Which operators carry a lower bound: the π and unpaired electrons of the radical [CH]1C=C1 with its C3–H6 bond stretched to 2.60 Å

The radical C₃H₃ (SMILES [CH]1C=C1, with its heavy atoms numbered from the left), with its C3–H6 bond stretched from 1.06 to 2.60 Å. Bond lengths in Å: C1–C2, C1–C3 1.47; C2–C3 1.32. We keep 3 electrons in 3 atom-centred combinations of ROHF/6-31G* orbitals of the doublet, and freeze the other 18. They are 1 = sp(C1), 2 = p(C2), 3 = p(C3).

Let a_p and b_p remove an up and a down electron from orbital p, and E_pq = a_p†a_q + b_p†b_q. Then H = Σ h_pq E_pq + ½ Σ (pq|rs) (E_pq E_rs − δ_qr E_ps) is defined by these rounded integrals, with h_pq = h_qp and (pq|rs) = (qp|rs) = (rs|pq). Any others are set to zero. That can drop small repulsion integrals, apart from their mean field, which we add to h. With that and the rounding, this H is only a model of the active space. Energies are in millihartree.
h11 = −1071, h22 = −1032, h33 = −994, h12 = −101, h13 = −99, h23 = −154
(11|11) = 596, (11|22) = 294, (11|33) = 294, (22|22) = 601, (22|33) = 343, (33|33) = 622
(12|12) = 5, (13|13) = 4, (23|23) = 8
(11|23) = 2, (22|12) = 16, (22|13) = 8, (22|23) = −7, (33|12) = 10, (33|13) = 11, (33|23) = −7
(12|13) = 2

E₀ is the lowest energy of this finite-basis H for 3 electrons with total spin 1/2. ⟨H⟩ is linear in the moments γ_pq = ⟨E_pq⟩ and Γ(pq|rs) = ⟨E_pq E_rs⟩ − δ_qr γ_ps, the spin-free one- and two-electron reduced density matrices (RDMs). As H is real, we can take the state to be real, with γ_pq = γ_qp and Γ(pq|rs) = Γ(rs|pq) = Γ(qp|sr). Minimizing ⟨H⟩ over all values of the moments that meet a chosen set of necessary conditions is a semidefinite program, and gives a lower bound (the variational 2-RDM method, or bootstrap).

Our operators are the excitations E_pq, the triplet excitations M_pq = √6 b_p†a_q, the singlet pairs S_pq = b_q a_p + b_p a_q, the triplet pairs T_pq = √6 a_q a_p, the hole pairs S† and T†, and c_p = √2 a_p and c†. The square roots only clear fractions. Averaging a state over all directions of its spin leaves γ and Γ unchanged, so we always do so, for trial states too. Then γ and Γ determine the averages of our operators' products. Normal ordering gives
⟨M_pq†M_rs⟩ = 3δ_pr γ_qs − Γ(qp|rs) − 2Γ(qs|rp)
⟨S_pq†S_rs⟩ = Γ(pr|qs) + Γ(ps|qr)
⟨T_pq†T_rs⟩ = Γ(pr|qs) − Γ(ps|qr)
For holes, add 2δ_pq w_rs + 2δ_rs w_pq − δ_ps w_rq − δ_rq w_ps to each Γ(pq|rs), where w = δ − γ.

The N-representability conditions that we impose are:
- Sum rules, two for the number of electrons and one for the total spin: R = Σ γ_pp − 3, R_pq = Σ_r Γ(pq|rr) − 2γ_pq and V = Σ Γ(pq|qp) are zero.
- Box bounds: 0 ≤ γ_pp ≤ 2, 0 ≤ Γ(pp|qq) ≤ 4, and any other γ is within ±1 and Γ within ±2.
- ⟨A†A⟩ ≥ 0 for each single operator A above.
- The square O†O has ⟨O†O⟩ ≥ 0 for every real combination O of the operators in a chosen basis, so that their moment matrix ⟨A†B⟩ is positive semidefinite. It has a block for each type of operator, and the constant 1 counts as type E. Complete blocks give the P (S, T), Q (S†, T†) and G (E, M) conditions.

This H is small enough to diagonalize, so we do that first. To make a trial state, we take the main kets of the exact lowest state, and optimize and round their amplitudes. This trial state, which we don't normalize, gives an upper bound. In its kets, pq creates the singlet pair a_p†b_q† + a_q†b_p†, pp creates a_p†b_p†, and a lone p creates a_p†.
ψ = 50|23 1⟩ + 37|22 1⟩ + 30|33 1⟩ − 26|11 2⟩ − 23|11 3⟩ + 2|12 3⟩ − 2|33 2⟩
Its energy is U ≈ −2428.414, and its correlation energy, counted from the determinant of its most occupied natural orbitals, is 22. The orbitals hold 1.14, 0.99 and 0.86 electrons, each rounded separately. By the gap we mean U minus the lower bound, and by a gain or loss a rise or fall of the lower bound. We also use E₀ to judge our progress and decide when to stop.

We start with all 43 operators in the basis. The bound is then −2428.737, and the gap is 0.323. Adding the T1 and T2 conditions as well, ⟨O†O + OO†⟩ ≥ 0 for every cubic O, would leave 0.017. The question is which of our operators the bound needs, if we let the gap grow to a limit of about 4.5. Choices are made before rounding, and ties or very near ties are broken arbitrarily. Gains, losses and computed bounds follow from the rounded gaps, so a very small gain or loss shows as zero. Moments, matrix entries, weights and other diagnostics are each rounded from unrounded values, so they can disagree in the last digits, or show as zero when small. Numbers are computed in floating point unless they are called proved. Proved bounds are rounded outwards, and the windows between them come from the printed numbers, as do percentages. By the minimizer we mean the optimal moments, taken near their analytic centre if they aren't unique.

Leaving aside the smallest blocks:
block | operators | gap without it | gap with no other block
E | 10 | 0.323 | 40.1
M | 9 | 0.851 | 46.1
S | 6 | 1.990 | 379
S† | 6 | 2.160 | 426
T | 3 | 0.323 | 600
T† | 3 | 0.567 | 565

The dual solution is a certificate: it writes ⟨H⟩ as the bound plus nonnegative terms, such as weighted squares. A term's slack is its value in ψ, so the slacks add up to the gap and show where the bound, or ψ, falls short. In a tight certificate, an operator's square can therefore have a large weight only if the operator nearly annihilates ψ. A certificate's split into squares isn't unique, so squares that we quote in different places can come from different splits.

These are some of the certificate's main squares:
weight | operator | slack
57 | S22 − 0.7 S23 − 0.1 S12 + 0.08 S11 + … | 0.001
55 | T23† − 0.34 T12† + 0.27 T13† | 0.046
47 | S33 − 0.6 S23 − 0.1 S13 + 0.08 S12 + … | 0.005
43 | S22† + 0.59 S12† + 0.43 S23† − 0.27 S33† + … | 0.046
39 | S33† + 0.77 S23† + 0.55 S13† − 0.08 S12† | 0.141
26 | M23 − 0.66 M22 − 0.44 M32 + 0.29 M13 + … | 0.072
4.4 | E22 − 0.82 E33 − 0.69 E23 + 0.56 E32 + … | 0.009
2.9 | S11 − 0.69 S12 − 0.5 S13 + 0.31 S23 | 0.001
The operator S22 − 1.1 S23 takes an electron from the antibonding combination of p(C2) and p(C3), φ2 − 1.1φ3 (where φ_p is orbital p), which holds only 0.06 electrons. So its square averages to only 0.14 in ψ, against 0.66 for S22 alone.
The operator S33 − 0.9 S23 takes an electron from the antibonding combination of p(C3) and p(C2), φ3 − 0.9φ2, which holds only 0.06 electrons. So its square averages to only 0.10 in ψ, against 0.44 for S33 alone.
The operator S22† + 0.9 S23† puts an electron into the bonding combination of p(C2) and p(C3), φ2 + 0.9φ3, which already holds 1.79 electrons. So its square averages to only 0.21 in ψ, against 0.69 for S22† alone.

We first remove the whole of blocks E, T, c and c†, which leaves a gap of 0.323. We then try removing each operator in turn, and drop M11, which adds little. That leaves a gap of 0.325. From here we remove one operator at a time. Removing an operator is like adding an infinite ε to its diagonal entry in the moment matrix. As ε grows, the bound falls at the rate Z, the operator's diagonal entry in the certificate's Gram matrix. But Z shrinks as other operators take over, at first over the range r = −Z/(dZ/dε). So Zr is a rough guide to the loss. It is usually too low, and far too low if the others can't take over fully. One extra solve gives Z and r for every operator, from the interior-point solver's Hessian on the central path at a barrier weight of gap/200. The first time, we try every removal by solving again. After that we try the four with the least Zr, five at random, and those that lost least when last tried. We take the one that loses least, and the tables show it with a random sample of the others that we tried.

With 23 operators left, the gap is 0.325. We try 23 removals, and show 6.
operator | Z | r | Zr | loss
M13 | 2.2 | 0.033 | 0.073 | 0.117
M21 | 0.25 | 2.2 | 0.55 | 0.268
M31 | 0.047 | 0.88 | 0.041 | 0.073
M33 | 2.6 | 0.0067 | 0.017 | 0.029
S13† | 15 | 0.13 | 2.0 | 1.059
T13† | 3.8 | 0.087 | 0.33 | 0.289
We remove M33, which flips the spin in p(C3). That makes S23 matter more: its loss rises from 3.36 to 5.42.

With 22 operators left, the gap is 0.354. We try 9 removals, and show 7.
operator | Z | r | Zr | loss
M22 | 14 | 0.026 | 0.36 | 0.487
M32 | 1.8 | 0.0074 | 0.013 | 0.020
S11 | 2.8 | 0.0033 | 0.009 | 0.069
S12 | 2.6 | 0.010 | 0.026 | 0.274
S13 | 1.5 | 0.010 | 0.015 | 0.121
S23 | 58 | 0.072 | 4.2 | 5.42
S11† | 73 | 0.40 | 29 | 1.486
We remove M32, which moves an electron from p(C2) to p(C3) and flips its spin. That makes S23 matter more: its loss rises from 5.42 to 19.44.

With 21 operators left, the gap is 0.374. We try 7 removals, and show 6.
operator | Z | r | Zr | loss
M12 | 0.40 | 0.12 | 0.048 | 0.090
M31 | 0.031 | 0.65 | 0.020 | 0.038
S11 | 2.0 | 0.0047 | 0.009 | 0.080
S13 | 1.1 | 0.015 | 0.017 | 0.138
S33 | 49 | 0.15 | 7.4 | 10.87
S13† | 17 | 0.87 | 15 | 102.1
We remove M31, which moves an electron from sp(C1) to p(C3) and flips its spin.

With 20 operators left, the gap is 0.412. We try 9 removals, and show 8.
operator | Z | r | Zr | loss
M12 | 0.47 | 0.12 | 0.056 | 0.105
M13 | 1.5 | 0.085 | 0.13 | 0.250
S11 | 3.1 | 0.0049 | 0.015 | 0.103
S12 | 4.1 | 0.015 | 0.062 | 1.487
S13 | 1.4 | 0.012 | 0.017 | 0.130
S13† | 17 | 0.76 | 13 | 102.7
S23† | 37 | 0.35 | 13 | 95.2
T12† | 6.7 | 0.10 | 0.67 | 0.691
We remove S11, which takes a singlet pair from sp(C1). That makes T13† matter more: its loss rises from 0.546 to 16.04.
The new minimizer has Γ(12|21) = −0.67 (−0.57 in ψ; coefficient 5 in ⟨H⟩, counting every term with this moment) and Γ(12|12) = −0.010 (0.000 in ψ; coefficient 5 in ⟨H⟩). For A = S12, B = S22, C = S11 and D = S23,
⟨A†A⟩ = Γ(11|22) + Γ(12|21) = 0.422
⟨A†B⟩ = 2Γ(12|22) = 0.245, ⟨B†B⟩ = 2Γ(22|22) = 0.660
⟨A†C⟩ = 2Γ(11|12) = 0.443, ⟨B†C⟩ = 2Γ(12|12) = −0.020, ⟨C†C⟩ = 2Γ(11|11) = 0.579
⟨A†D⟩ = Γ(12|23) + Γ(13|22) = 0.318, ⟨B†D⟩ = 2Γ(22|23) = 0.873, ⟨C†D⟩ = 2Γ(12|13) = 0.010, ⟨D†D⟩ = Γ(22|33) + Γ(23|32) = 1.15
So O = A − B − 0.8C + 0.5D has ⟨O†O⟩ = −0.054, against 0.011 in ψ.

With 19 operators left, the gap is 0.515. We try 14 removals, and show 5.
operator | Z | r | Zr | loss
M12 | 0.10 | 0.19 | 0.019 | 0.034
S13 | 1.9 | 0.59 | 1.1 | 1.935
S22 | 62 | 2.6 | 161 | 26.42
T12† | 4.9 | 1.6 | 7.8 | 16.51
T23† | 59 | 1.3 | 77 | 75.7
We remove M12, which moves an electron from p(C2) to sp(C1) and flips its spin.

With 18 operators left, the gap is 0.549. We try 8 removals, and show 7.
operator | Z | r | Zr | loss
M13 | 0.17 | 0.71 | 0.12 | 0.243
M21 | 0.20 | 4.4 | 0.88 | 0.618
M22 | 8.5 | 1.5 | 13 | 0.801
S12 | 1.8 | 0.45 | 0.81 | 1.373
S12† | 19 | 3.2 | 61 | 54.7
S33† | 48 | 2.3 | 110 | 137.0
T23† | 59 | 1.3 | 77 | 76.1
We remove M13, which moves an electron from p(C3) to sp(C1) and flips its spin. That makes S22† matter more: its loss rises from 81.0 to 109.8.
The new minimizer has γ33 = 0.854 (0.862 in ψ) and γ13 = 0.281 (0.259 in ψ; coefficient −198 in ⟨H⟩). For A = M23, B = M22, C = M13 and D = M21,
⟨A†A⟩ = 3γ33 − 2Γ(22|33) − Γ(23|32) = 0.817
⟨A†B⟩ = 3γ23 − 3Γ(22|23) = 1.2700, ⟨B†B⟩ = 3γ22 − 3Γ(22|22) = 1.998
⟨A†C⟩ = −2Γ(12|33) − Γ(13|32) = −0.375, ⟨B†C⟩ = −2Γ(12|23) − Γ(13|22) = −0.405, ⟨C†C⟩ = 3γ33 − 2Γ(11|33) − Γ(13|31) = 1.10
⟨A†D⟩ = 3γ13 − Γ(12|23) − 2Γ(13|22) = 0.337, ⟨B†D⟩ = 3γ12 − 3Γ(12|22) = 0.317, ⟨C†D⟩ = −3Γ(12|13) = 0.01, ⟨D†D⟩ = 3γ11 − 2Γ(11|22) − Γ(12|21) = 1.91
So O = A − 0.6B + 0.1C − 0.1D has ⟨O†O⟩ = −0.014, against 0.011 in ψ.

With 17 operators left, the gap is 0.792. We try 8 removals, and show 6.
operator | Z | r | Zr | loss
M21 | 0.13 | 4.3 | 0.56 | 0.446
M22 | 8.5 | 0.60 | 5.1 | 0.558
M23 | 22 | 0.34 | 7.5 | 0.558
S13 | 2.2 | 0.41 | 0.90 | 1.725
S22 | 62 | 2.4 | 149 | 31.0
S22† | 47 | 1.8 | 85 | 109.8
We remove M21, which moves an electron from sp(C1) to p(C2) and flips its spin.
The new minimizer has γ33 = 0.846 (0.862 in ψ) and γ13 = 0.31 (0.26 in ψ; coefficient −198 in ⟨H⟩). For A = M23, B = M22 and C = M21,
⟨A†A⟩ = 3γ33 − 2Γ(22|33) − Γ(23|32) = 0.788
⟨A†B⟩ = 3γ23 − 3Γ(22|23) = 1.263, ⟨B†B⟩ = 3γ22 − 3Γ(22|22) = 2.026
⟨A†C⟩ = 3γ13 − Γ(12|23) − 2Γ(13|22) = 0.37, ⟨B†C⟩ = 3γ12 − 3Γ(12|22) = 0.24, ⟨C†C⟩ = 3γ11 − 2Γ(11|22) − Γ(12|21) = 1.95
So O = A − 0.6B − 0.1C has ⟨O†O⟩ = −0.024, against 0.025 in ψ.

With 16 operators left, the gap is 1.238. We try 9 removals, and show 6.
operator | Z | r | Zr | loss
M22 | 4.8 | 0.10 | 0.48 | 0.112
S13 | 5.8 | 0.11 | 0.64 | 2.13
S22 | 65 | 1.0 | 65 | 30.6
S23 | 61 | 3.3 | 201 | 41.4
S33† | 42 | 0.36 | 15 | 148.4
T12† | 6.2 | 1.8 | 11 | 19.53
We remove M22, which flips the spin in p(C2). That makes S23† matter more: its loss rises from 160.4 to 212.0.
The new minimizer has γ33 = 0.847 (0.862 in ψ). For A = M23 and B = M22,
⟨A†A⟩ = 3γ33 − 2Γ(22|33) − Γ(23|32) = 0.785
⟨A†B⟩ = 3γ23 − 3Γ(22|23) = 1.271, ⟨B†B⟩ = 3γ22 − 3Γ(22|22) = 2.030
So O = A − 0.6B has ⟨O†O⟩ = −0.0094, against 0.024 in ψ.

Next we remove M23, which leaves a gap of 1.350.

With 14 operators left, the gap is 1.350. We try 7 removals.
operator | Z | r | Zr | loss
S12 | 12 | 0.19 | 2.3 | 1.89
S13 | 7.5 | 0.12 | 0.90 | 2.63
S11† | 60 | 0.24 | 14 | 74.1
S13† | 21 | 2.3 | 48 | 177.0
S23† | 50 | 2.3 | 115 | 212.0
T12† | 6.1 | 1.5 | 9.2 | 19.42
T13† | 6.6 | 1.4 | 9.2 | 17.22
We remove S12, which takes a singlet pair from sp(C1) and p(C2). That makes T13† matter more: its loss rises from 17.22 to 147.9.
The new minimizer has Γ(12|21) = −0.84 (−0.57 in ψ; coefficient 5 in ⟨H⟩), Γ(12|31) = −0.36 (−0.47 in ψ; coefficient 4 in ⟨H⟩), Γ(11|22) = 1.13, Γ(11|23) = 0.92, Γ(11|33) = 0.86 and Γ(13|31) = −0.16. For O = S12 − 0.7 S13,
⟨O†O⟩ = [Γ(11|22) + Γ(12|21)] + 0.49[Γ(11|33) + Γ(13|31)] − 1.4[Γ(11|23) + Γ(12|31)] = 0.290 + 0.343 − 0.784 = −0.151, against 0.087 in ψ.

Every removal that we try now would take the gap past our limit, so we stop. A check of all the removals shows that the cheapest, of S13, would raise it to 10.50. We end with these 13 operators, for which the bound is −2431.65 and the gap is 3.24:
Complete blocks: S†, T†
Block S: all but S11 and S12

Losses don't add. Two operators that can stand in for each other lose more together than the sum, and two that need each other lose less. We try a random 40 of the 65 pairs that share an orbital or a block. These are the three that lose most relative to the sum, the two that lose least, and three more at random:
A | B | without A | without B | without both
S13 | S23† | 7.26 | 258.8 | 395
S13 | T12† | 7.26 | 40.4 | 190.2
S22 | S23 | 40.3 | 42.9 | 43.0
S22 | S22† | 40.3 | 276.0 | 293.4
S22 | T12† | 40.3 | 40.4 | 164.7
S23 | S33 | 42.9 | 35.9 | 44.3
S23 | S23† | 42.9 | 258.8 | 356
S23 | T12† | 42.9 | 40.4 | 276.3

For comparison, a greedy search upwards from an empty basis picks these, with the gap after each: c1†, c2† and c3† → 312; S22, S23 and S33 → 228.5; S11 → 202.5; S12 → 141.1; S13 → 97.7; S22†, S23† and S33† → 54.7; S13† → 46.2.

For a proof in whole numbers, we take the conditions that we chose, and leave out operators or split blocks wherever that loses little. We then search for whole numbers near their sum-of-squares certificate for 20⟨H⟩, by lattice reduction and simulated annealing, having found nothing good enough for 4⟨H⟩ or 10⟨H⟩. Each Gram matrix Z below is given by its lower triangle. It is positive semidefinite, since in Gaussian elimination every pivot is positive, and so Σ Z_AB ⟨A†B⟩ ≥ 0.

S33: 1532
S22: −35 1152
S23: −802 −856 1084
S13: −221 73 64 36
Pivots: 1532, 1151, 0.12, 0.05

S22†: 1121
S11†: 25 1113
S23†: 787 20 1051
S33†: 75 20 733 935
S13†: −73 250 377 581 434
S12†: 501 341 330 0 41 391
Pivots: 1121, 1112, 498, 1.2, 2.2, 0.83

T23†: 1315
T13†: 441 278
T12†: −330 1 179
Pivots: 1315, 130, 0.34

Single squares, with |O|² = O†O: 548|T23|²
Sum rules: −7192 R + 3790 R11 − 1364 R12 − 1000 R13 + 1520 R22 − 4 R23 + 1342 R33 − 56 V
Subtract the averages of all these from 20⟨H⟩. For example, these coefficients of 20⟨H⟩ split as follows:
γ12: −4040 = −4122 (S†) − 2646 (T†) + 2728 (sum rules)
γ13: −3960 = −3984 (S†) − 1980 (T†) + 2000 (sum rules) + 4 (remainder)
γ23: −6160 = −6162 (S†) − 6 (T†) + 8 (sum rules)
Γ(11|23): 80 = 82 (S†) + 2 (T†) − 4 (sum rules)
Γ(22|23): −280 = −3424 (S) + 3148 (S†) − 4 (sum rules)
Γ(23|32): 160 = 1084 (S) + 1051 (S†) − 548 (single squares) − 1315 (T†) − 112 (sum rules)
Γ(23|33): −280 = −3208 (S) + 2932 (S†) − 4 (sum rules)
The remainder is −48636 + 4γ13, which by the box bounds is at least −48640.
So E₀ ≥ −48640/20. The computed bound was −2431.65, so this shorter proof gives up 0.35.

With the trial state, we have proved −2432.00 ≤ E₀ ≤ −2428.41, a window of 3.59, or 16% of ψ's correlation energy. Our earlier diagonalization gave E₀ ≈ −2428.43, so the lower bound is off by 3.57 and the upper by 0.02.